Raising a 2-RDM bound without knowing the answer: two C–N π bonds and two lone pairs of the molecule N#CCl

The molecule CClN (SMILES N#CCl). It lies along z. Bond lengths in Å: N–C 1.14. We keep 8 electrons in 8 localized RHF/6-31G* orbitals, and freeze the other 22. Filled in the mean field: 1 = sp(N), 2 = py(Cl), 3 = πx(N–C), 4 = πy(N–C). Empty: 5 = πx*(N–C), 6 = πy*(N–C), 7 = outer sp(N), 8 = outer πy(N–C). Outer orbitals lie beyond the valence shells.

H = Σ h_pq E_pq + ½ Σ (pq|rs)(E_pq E_rs − δ_qr E_ps), where E_pq = a_p†a_q + b_p†b_q, and a and b annihilate up and down electrons. Our bounds are for this finite model, defined by these rounded integrals, with h_pq = h_qp, (pq|rs) = (qp|rs) = (rs|pq) and all others zero. Repulsion integrals under 12 were replaced by their mean field. All energies are in millihartree.
h11 = −3605, h22 = −2367, h33 = −3415, h44 = −3422, h55 = −3040, h66 = −3034, h77 = −2075, h88 = −2102, h17 = 535, h24 = −21, h26 = 210, h35 = −279, h46 = −274, h48 = 488, h68 = 228
(11|11) = 764, (11|22) = 176, (11|33) = 481, (11|44) = 481, (11|55) = 498, (11|66) = 498, (11|77) = 622, (11|88) = 485, (22|22) = 524, (22|33) = 234, (22|44) = 238, (22|55) = 258, (22|66) = 265, (22|77) = 166, (22|88) = 191, (33|33) = 538, (33|44) = 494, (33|55) = 528, (33|66) = 490, (33|77) = 414, (33|88) = 421, (44|44) = 538, (44|55) = 490, (44|66) = 528, (44|77) = 414, (44|88) = 451, (55|55) = 549, (55|66) = 506, (55|77) = 423, (55|88) = 417, (66|66) = 549, (66|77) = 423, (66|88) = 443, (77|77) = 546, (77|88) = 434, (88|88) = 447
(13|13) = 39, (14|14) = 39, (15|15) = 58, (16|16) = 58, (17|17) = 134, (18|18) = 19, (26|26) = 20, (34|34) = 22, (35|35) = 151, (36|36) = 15, (37|37) = 13, (45|45) = 15, (46|46) = 151, (47|47) = 13, (48|48) = 70, (56|56) = 21, (57|57) = 17, (67|67) = 17, (68|68) = 62, (78|78) = 53
(11|17) = −189, (11|24) = −29, (11|26) = −52, (11|35) = 166, (11|46) = 166, (11|48) = −88, (11|68) = −88, (22|24) = 13, (22|26) = 51, (22|35) = −48, (22|46) = −50, (22|48) = −16, (33|17) = −86, (33|26) = −43, (33|35) = 31, (33|46) = 28, (33|48) = −92, (33|68) = −42, (44|17) = −87, (44|26) = −49, (44|35) = 28, (44|46) = 31, (44|48) = −98, (44|68) = −46, (55|17) = −103, (55|26) = −42, (55|35) = 21, (55|46) = 19, (55|48) = −99, (55|68) = −41, (66|17) = −103, (66|26) = −48, (66|35) = 19, (66|46) = 21, (66|48) = −109, (66|68) = −46, (77|17) = −129, (77|24) = −23, (77|26) = −42, (77|35) = 126, (77|46) = 126, (77|48) = −61, (77|68) = −64, (88|17) = −78, (88|24) = −18, (88|26) = −42, (88|35) = 75, (88|46) = 88, (88|48) = −64, (88|68) = −55
(13|15) = 44, (13|57) = −13, (14|16) = 44, (14|67) = −13, (14|78) = 35, (15|57) = −15, (16|67) = −16, (16|78) = 44, (17|26) = 13, (17|35) = −66, (17|46) = −66, (17|48) = 56, (17|68) = 62, (18|47) = 14, (18|67) = 15, (24|35) = −21, (24|46) = −26, (26|48) = 13, (34|56) = 19, (35|46) = 121, (35|48) = −19, (35|68) = −60, (36|45) = 15, (37|57) = 13, (46|48) = −23, (46|68) = −73, (47|67) = 13, (48|68) = 41

We want a good lower bound on the energy E of the lowest singlet, and will compare with a trial state only at the end. The variational 2-RDM (two-electron reduced density matrix) lower bound, or bootstrap, is a semidefinite program. Its unknowns are the one- and two-body moments (expectation values), and it minimizes ⟨H⟩ under conditions that the true state meets. The moments that it finds, the minimizer, need not be those of any state. They can be taken real, and averaged over spin rotations and the changes of orbitals' signs that leave H unchanged. We start with the sum rules ⟨N⟩ = 8, ⟨E_pq N⟩ = 8⟨E_pq⟩ and ⟨S²⟩ = 0, and with ⟨O†O⟩ ≥ 0 for every O that removes two electrons (the P condition), adds two (Q) or moves one (G). At each step we try further conditions, going on to larger ones, up to a limit, if none gains much. We shortlist them by their results, and from that list keep the cheapest that gains at least three quarters as much as the best.

For orbital 1, say, α1 = a1†a1, β1 = b1†b1, α1′ = 1 − α1, n1 = E11, m1 = 2 − n1, S1 is its spin, and z1, s1 and d1 project on zero, single and double occupation. Numbers are computed in floating point unless they are called proved. Proved bounds are rounded outwards. Unproved energies and gains can be off by 1 in their last digit, as we round them so that they add up. Working uses the printed numbers, an expectation value given without working uses the unrounded moments, and a 0 may be a small number rounded.

Step 1. P, Q and G give −15147.475. We show a few of the moments, rounded, in units of 10⁻⁴.
moment | meaning | minimizer
n6 | electrons in πy*(N–C) | 642
m4 | holes in πy(N–C) | 641
n5 | electrons in πx*(N–C) | 619
m4n6 | holes in πy(N–C) times electrons in πy*(N–C) | 1004
m3n5 | holes in πx(N–C) times electrons in πx*(N–C) | 988
m3m4 | holes in πx(N–C) times holes in πy(N–C) | 334
S3·S5 | spin correlation of πx(N–C) and πx*(N–C) | −164
S4·S6 | spin correlation of πy(N–C) and πy*(N–C) | −159
S3·S4 | spin correlation of πx(N–C) and πy(N–C) | −87
E53E64 | electrons from πx(N–C) to πx*(N–C) and from πy(N–C) to πy*(N–C) | −3012
E64² | a pair from πy(N–C) to πy*(N–C) | −2556
E53² | a pair from πx(N–C) to πx*(N–C) | −2528

Erdahl's T1 condition is ⟨O†O + OO†⟩ ≥ 0 for any sum O of products of three annihilators. The three-body terms cancel. T2 is like T1, but for products of a creator followed by two annihilators. The negative eigenvalues of the whole T1 matrix, over spin orbitals, add up to −1272 in those units, with most weight on products of the orbitals 335 (6%), 345 (5%), 356 (5%) and 348 (4%). Those of T2 add up to −7852, led by 1†34 (3%), 3†17 (2%), 5†35 (2%) and 3†15 (2%).

To find the numbered tests, we scan thousands of simple inequalities at the minimizer, and pick a few that it breaks, favouring short ones with a large estimated gain.

(1) An odd number of electrons in outer sp(N) leaves a net spin. With Y = n7 − 1 and T = 2 S1 + S7, Y + 2Tz is odd, so its square is at least 1, and averaging over rotations gives 3Y² + 4T² ≥ 3.
⟨Y²⟩ = ⟨1 − n7 + 2 d7⟩ = 10000 − 153 + 2(34) = 9915
⟨T²⟩ = ⟨3 s1 + ¾ s7 + 4 S1·S7⟩ = 3(22) + ¾(86) + 4(−31) = 6.5
⟨3Y² + 4T² − 3⟩ = 3(9915) + 4(6.5) − 30000 = −229, which is impossible.

(2) The spin of sp(N) can't pair fully with πy(N–C) and outer sp(N) at once. They have spin j ≤ 1, and its product with a spin ½ is at least −(j + 1)/2. So S1·(S4 + S7) ≥ −s1.
⟨s1 + S1·S4 + S1·S7⟩ = 22 + (−11) + (−31) = −20, which is impossible.

T2′ extends T2 by letting each of its two squares add its own single annihilators, on any of the same orbitals, to O. Braces limit O to some orbitals. Three sets in braces give the orbitals for each of O's three factors. Doublet or quartet limits O to that spin. We can ask that a few orbitals have a positive reduced density matrix, with only the electron numbers and spins that the other orbitals can complete. Its higher moments are new unknowns, shared with any other condition on those orbitals.
A condition's cost is its number of Lagrange multipliers: one for an equation or inequality, and r(r + 1)/2 for each spin block with r rows, which makes 6304 for P, Q and G. Its least eigenvalue is that of its matrix at the current minimizer, in the moments' units, with a row for each distinct product of operators. Its gain is the rise in the bound when we add it and solve again. A density matrix has a row for each allowed state. Higher moments are chosen to make the least eigenvalue as large as possible, even where kept conditions share them.
To search for good orbitals for a type of condition, we estimate the gains of many choices, solve with up to three of the most promising, and list the best. Other candidates may just take the orbitals of a numbered test. In all we solve with 14 conditions, and list 9.
condition | cost | least eigenvalue | gain
(2) alone | 1 | – | 0.179
(1) alone | 1 | – | 0.276
density matrix of {1,7} | 15 | −2.4 | 0.276
density matrix of {1,3,5} | 105 | −3.0 | 0.666
(2) for every choice of orbitals | 168 | – | 0.374
quartet T1 on {2,3,4,5,6,8} | 210 | −9.0 | 0.293
T2′ on {1,3,5} | 606 | −35 | 0.518
T1 on {3,5,6}{1,3,4,5}{1,4,5,6} | 796 | −47 | 1.332
T1 on {1,3,4,5,6} | 875 | −47 | 1.344
We keep T1 on {3,5,6}{1,3,4,5}{1,4,5,6}, and the bound rises to −15146.143.

Step 2. From here on we mostly pick moments that have changed a lot, or that a test below depends on.
moment | meaning | last minimizer | minimizer
n8 | electrons in outer πy(N–C) | 61 | 56
S1·S7 | spin correlation of sp(N) and outer sp(N) | −31 | −37
S3·S7 | spin correlation of πx(N–C) and outer sp(N) | −15 | 3
S5·S7 | spin correlation of πx*(N–C) and outer sp(N) | −1 | −13
E64 | an electron from πy(N–C) to πy*(N–C) | 24 | 21

The negative eigenvalues of T1 add up to −723, led by 348 (10%), 156 (7%), 157 (5%) and 117 (4%). Those of T2 add up to −4932, led by 5†38 (3%), 3†15 (2%), 5†35 (2%) and 6†17 (2%).

(3) The spin of sp(N) can couple to outer πy(N–C) only while that holds one electron, and S1·S8 is −¾ in a singlet and ¼ in a triplet. So S1·S8 ≤ ¼ s8.
⟨¼ s8 − S1·S8⟩ = ¼(16) − 9 = −5, which is impossible.

(4) An odd number of electrons in py(Cl) and outer sp(N) leaves a net spin. With Y = m2 + n7 − 1 and T = 2 S1 + S2 + S7, Y + 2Tz is odd, so 3Y² + 4T² ≥ 3.
⟨Y²⟩ = ⟨1 − m2 − n7 + 2 z2 + 2 d7 + 2 m2n7⟩ = 10000 − 16 − 141 + 2(4) + 2(33) + 2(7) = 9931
⟨T²⟩ = ⟨3 s1 + ¾ s2 + ¾ s7 + 4 S1·S2 + 4 S1·S7 + 2 S2·S7⟩ = 3(35) + ¾(8) + ¾(76) + 4(−1) + 4(−37) + 2(0) = 16
⟨3Y² + 4T² − 3⟩ = 3(9931) + 4(16) − 30000 = −143, which is impossible.

(5) W = 3 S1·S7 − S1·S5 vanishes unless sp(N) has an unpaired electron. If only orbital 7 has one too, W ≥ −9/4, and if only 5 has, W ≥ −¼. If both have, W is ½ in the quartet and −½ ± ½√13 in the doublets. So, rounding down, W ≥ −(19/8) s1.
⟨(19/8) s1 + 3 S1·S7 − S1·S5⟩ = (19/8)(35) + 3(−37) − 12 ≈ −40, which is impossible.

We solve with 20 conditions, and list 12. From a long list like this one we also drop some at random, but never the best of all.
condition | cost | least eigenvalue | gain
(3) alone | 1 | – | 0.045
(4) alone | 1 | – | 0.041
density matrix of {1,5,7} | 105 | −0.82 | 0.269
quartet T1 on {2,3,4,5,6,8} | 210 | −7.7 | 0.098
T1 on {1,3,5,7} | 220 | −15 | 0.141
density matrices of {1,2,7}, {1,6,7} and {1,7,8} | 315 | −0.96 | 0.370
(5) for every choice of orbitals | 336 | – | 0.188
(4) for every choice of orbitals | 336 | – | 0.041
T2′ on {1,7,8} | 606 | −12 | 0.312
T1 on {1,4,5,6,7,8} | 2695 | −15 | 0.613
quartet T2 on {1,3,4,5,6}†{1,4,5,6,7}{3,4,5,6,7} | 2850 | −24 | 0.953
T2′ on {1,4,7,8} | 2928 | −13 | 0.531
We keep quartet T2 on {1,3,4,5,6}†{1,4,5,6,7}{3,4,5,6,7}, and the bound rises to −15145.190.

Step 3.
moment | meaning | last minimizer | minimizer
m1m3 | holes in sp(N) times holes in πx(N–C) | 145 | 67
m3n7 | holes in πx(N–C) times electrons in outer sp(N) | 119 | 45
m4n5 | holes in πy(N–C) times electrons in πx*(N–C) | 298 | 289
S4·S5 | spin correlation of πy(N–C) and πx*(N–C) | 60 | 53
E61E74 | electrons from sp(N) to πy*(N–C) and from πy(N–C) to outer sp(N) | −359 | −457

The negative eigenvalues of T1 add up to −510, led by 348 (17%), 138 (7%), 338 (5%) and 257 (5%). Those of T2 add up to −3003, led by 5†38 (5%), 6†38 (4%), 5†48 (3%) and 8†56 (3%).

(6) This tests the amplitude for moving two electrons from πx(N–C) and πy(N–C) to πx*(N–C) and πy*(N–C) with the T2 operators u = b5†a4a8, v = b3†a6a8 and w = b6†a3a8, writing (u,v) for ⟨u†v + vu†⟩.
(u,u) = ⟨α4β5′α8 + α4′β5α8′⟩ = ⟨½ n8 + ¼ m4n5 − ¼ m4n8 − ¼ n5n8 + ⅓ S4·S5 + ⅓ S4·S8 + ⅓ S5·S8⟩ = ½(51) + ¼(289) − ¼(87) − ¼(78) + ⅓(53) + ⅓(−11) + ⅓(−1) ≈ 70
(v,v) = ⟨β3′α6α8 + β3α6′α8′⟩ = ⟨1 − ½ m3 − ½ n6 − ½ n8 + ¼ m3n6 + ¼ m3n8 + ¼ n6n8 + ⅓ S3·S6 + ⅓ S3·S8 + ⅓ S6·S8⟩ = 10000 − ½(609) − ½(647) − ½(51) + ¼(277) + ¼(74) + ¼(34) + ⅓(53) + ⅓(4) + ⅓(−2) ≈ 9461
(w,w) = ⟨α3β6′α8 + α3′β6α8′⟩ = ⟨½ n8 + ¼ m3n6 − ¼ m3n8 − ¼ n6n8 + ⅓ S3·S6 + ⅓ S3·S8 + ⅓ S6·S8⟩ = ½(51) + ¼(277) − ¼(74) − ¼(34) + ⅓(53) + ⅓(4) + ⅓(−2) ≈ 86
(u,v) = ⟨−a6†b5†b3a4⟩ = ⟨−⅓ E53E64 − ⅙ E63E54⟩ = −⅓(−2958) − ⅙(603) = 885.5
(u,w) = ⟨−a4†b6†b5a3⟩ = ⟨−⅓ E43E65 − ⅙ E63E45⟩ = −⅓(−68) − ⅙(−18) ≈ 25.7
(v,w) = ⟨−a6†b6†b3a3⟩ = ⟨−½ E63²⟩ = −½(−331) = 165.5
For O = 11u − v − w, (O,O) = 121(70) + 9461 + 86 − 22(885.5) − 22(25.7) + 2(165.5) ≈ −1698, which is impossible.

We solve with 13 conditions, and list 9.
condition | cost | least eigenvalue | gain
(6) alone | 1 | – | 0.088
(6) with any coefficients | 6 | −13 | 0.089
T2′ on {1,7,8} | 606 | −2.6 | 0.057
quartet T1 on {2,3,4,5,6,7,8} | 630 | −10 | 0.146
quartet T1 | 1596 | −10 | 0.190
T2 on {1,4,7,8} | 2380 | −6.6 | 0.214
T1 on {1,3,4,6,7}{4,5,6,7,8}{1,3,5,6,7,8} | 6516 | −19 | 0.945
T1 on {1,3,4,5,6,7,8} | 6958 | −19 | 1.010
quartet T2 on {1,2,4,5,6,8}†{1,4,5,6,7,8}{3,4,5,6,7,8} | 8001 | −18 | 0.827
We keep T1 on {1,3,4,6,7}{4,5,6,7,8}{1,3,5,6,7,8}, and the bound rises to −15144.245.

Step 4.
moment | meaning | last minimizer | minimizer
n7 | electrons in outer sp(N) | 130 | 124
m3n8 | holes in πx(N–C) times electrons in outer πy(N–C) | 74 | 13
n5n8 | electrons in πx*(N–C) times electrons in outer πy(N–C) | 78 | 28
S1·S7 | spin correlation of sp(N) and outer sp(N) | −44 | −47
E64² | a pair from πy(N–C) to πy*(N–C) | −2541 | −2557

The negative eigenvalues of T1 add up to −161, led by 248 (10%), 268 (9%), 127 (8%) and 128 (6%). Those of T2 add up to −1378, led by 5†35 (2%), 6†46 (2%), 4†46 (2%) and 3†35 (2%).

(7) This tests the amplitude for moving two electrons from πy(N–C) and outer sp(N) to sp(N) and outer πy(N–C) with the T2 operators u = b7†b4a7, v = b1†a1b4, w = a7†a1a8 and x = b7†b1a8.
(u,u) = ⟨β4α7β7′ + β4′α7′β7⟩ = ⟨½ n7 − d7 − ⅔ S4·S7⟩ = ½(124) − 31 − ⅔(9) = 25
(v,v) = ⟨α1β1′β4 + α1′β1β4′⟩ = ⟨½ m1 − z1 − ⅔ S1·S4⟩ = ½(204) − 70 − ⅔(−7) ≈ 37
(w,w) = ⟨α1α7′α8 + α1′α7α8′⟩ = ⟨½ n8 + ¼ m1n7 − ¼ m1n8 − ¼ n7n8 − ⅓ S1·S7 + ⅓ S1·S8 − ⅓ S7·S8⟩ = ½(44) + ¼(184) − ¼(31) − ¼(19) − ⅓(−47) + ⅓(6) − ⅓(−8) ≈ 76
(x,x) = ⟨β1β7′α8 + β1′β7α8′⟩ = ⟨½ n8 + ¼ m1n7 − ¼ m1n8 − ¼ n7n8 − ⅓ S1·S7 − ⅓ S1·S8 + ⅓ S7·S8⟩ = ½(44) + ¼(184) − ¼(31) − ¼(19) − ⅓(−47) − ⅓(6) + ⅓(−8) = 66.5
(u,v) = ⟨a1†b7†b1a7⟩ = ⟨−⅔ S1·S7⟩ = −⅔(−47) ≈ 31
(u,w) = 0
(u,x) = ⟨a8†b1†b4a7⟩ = ⟨⅓ E14E87 + ⅙ E84E17⟩ = ⅓(−64) + ⅙(74) = −9
(v,w) = ⟨a8†b1†b4a7⟩ = ⟨⅓ E14E87 + ⅙ E84E17⟩ = ⅓(−64) + ⅙(74) = −9
(v,x) = 0
(w,x) = ⟨a1†b7†b1a7⟩ = ⟨−⅔ S1·S7⟩ = −⅔(−47) ≈ 31
For O = 5u − 4v − w + x, (O,O) = 25(25) + 16(37) + 76 + 66.5 − 40(31) − 10(0) + 10(−9) + 8(−9) − 8(0) − 2(31) = −104.5, which is impossible.

We solve with 9 conditions, and list 7.
condition | cost | least eigenvalue | gain
density matrix of {1,4,7,8} | 945 | −0.13 | 0.379
quartet T1 | 1596 | −3.0 | 0.076
T2 on {1,4,7,8} | 2380 | −5.5 | 0.239
T1 on {1,2,3,4,5,6,8} | 6958 | −6.3 | 0.234
T2′ on {1,4,6,7,8} | 10455 | −7.3 | 0.523
all of T1 | 15792 | −7.1 | 0.422
quartet T2 | 25200 | −10 | 0.958
We keep quartet T2, and the bound rises to −15143.287.

Step 5.
moment | meaning | last minimizer | minimizer
m1n5 | holes in sp(N) times electrons in πx*(N–C) | 145 | 120
n5n8 | electrons in πx*(N–C) times electrons in outer πy(N–C) | 28 | 9
S2·S5 | spin correlation of py(Cl) and πx*(N–C) | −5 | 0
E34E65 | electrons from πy(N–C) to πx(N–C) and from πx*(N–C) to πy*(N–C) | −611 | −599
E71E53 | electrons from sp(N) to outer sp(N) and from πx(N–C) to πx*(N–C) | 993 | 1003

The negative eigenvalues of T1 add up to −28, led by 355 (12%), 446 (8%), 466 (7%) and 268 (7%). Those of T2 add up to −312, led by 5†35 (6%), 6†46 (5%), 4†46 (4%) and 3†35 (4%).

We solve with 4 conditions, and list 3.
condition | cost | least eigenvalue | gain
density matrix of {1,4,7,8} | 945 | −0.06 | 0.094
quartet T1 | 1596 | −0.67 | 0.006
T2 on {1,3,4,5,6,7} | 27531 | −15 | 0.511
We keep T2 on {1,3,4,5,6,7}, and the bound rises to −15142.776.

We stop here, at our limit of five steps.

How much is still missing? The bound has risen by 4.699, while the sum of T2's negative eigenvalues, in units of 10⁻⁴, has gone from −7852 to −256. But that sum can't see what T2 itself misses, so a small one doesn't mean a small gap. To know, we need an upper bound.
A configuration lists the number of electrons in each orbital. The upper bound comes from a trial state, here the lowest singlet eigenvector, at −15140.435. Its main configurations, with their weights rounded down, are 22220000 93.4%, 22111100 2.0%, 22200200 1.5%, 22022000 1.4%, 02220020 0.23%, 12210110 0.20%. So the gap was 7.040 and is now 2.341, with 67% of it closed.

These five additions cost 62893. Leaving out each addition in turn would lose 0.014, 0.000, 0.173, 0.841 and 0.511. So quartet T2 on {1,3,4,5,6}†{1,4,5,6,7}{3,4,5,6,7} could now be dropped. For comparison, P, Q and G would leave 3.657 with all of T1 at a cost of 15792, or 0.539 with all of T2′ at a cost of 164856.

For the conditions that we kept, the Lagrange multipliers write H as a constant plus terms with nonnegative expectation values (a sum-of-squares certificate, too long to print). Rounding them and the trial state, checking in exact arithmetic and rounding the result outwards proves −15142.776 ≤ E ≤ −15140.434.
Evaluating the certificate in the trial state shows where the remaining gap is, rounded so as to add up: 0.097 in P, 0.057 in Q, 0.956 in G, 0.019 in T1 on {3,5,6}{1,3,4,5}{1,4,5,6}, 0.151 in T1 on {1,3,4,6,7}{4,5,6,7,8}{1,3,5,6,7,8}, 0.546 in quartet T2 and 0.515 in T2 on {1,3,4,5,6,7}. The other condition has under 0.001.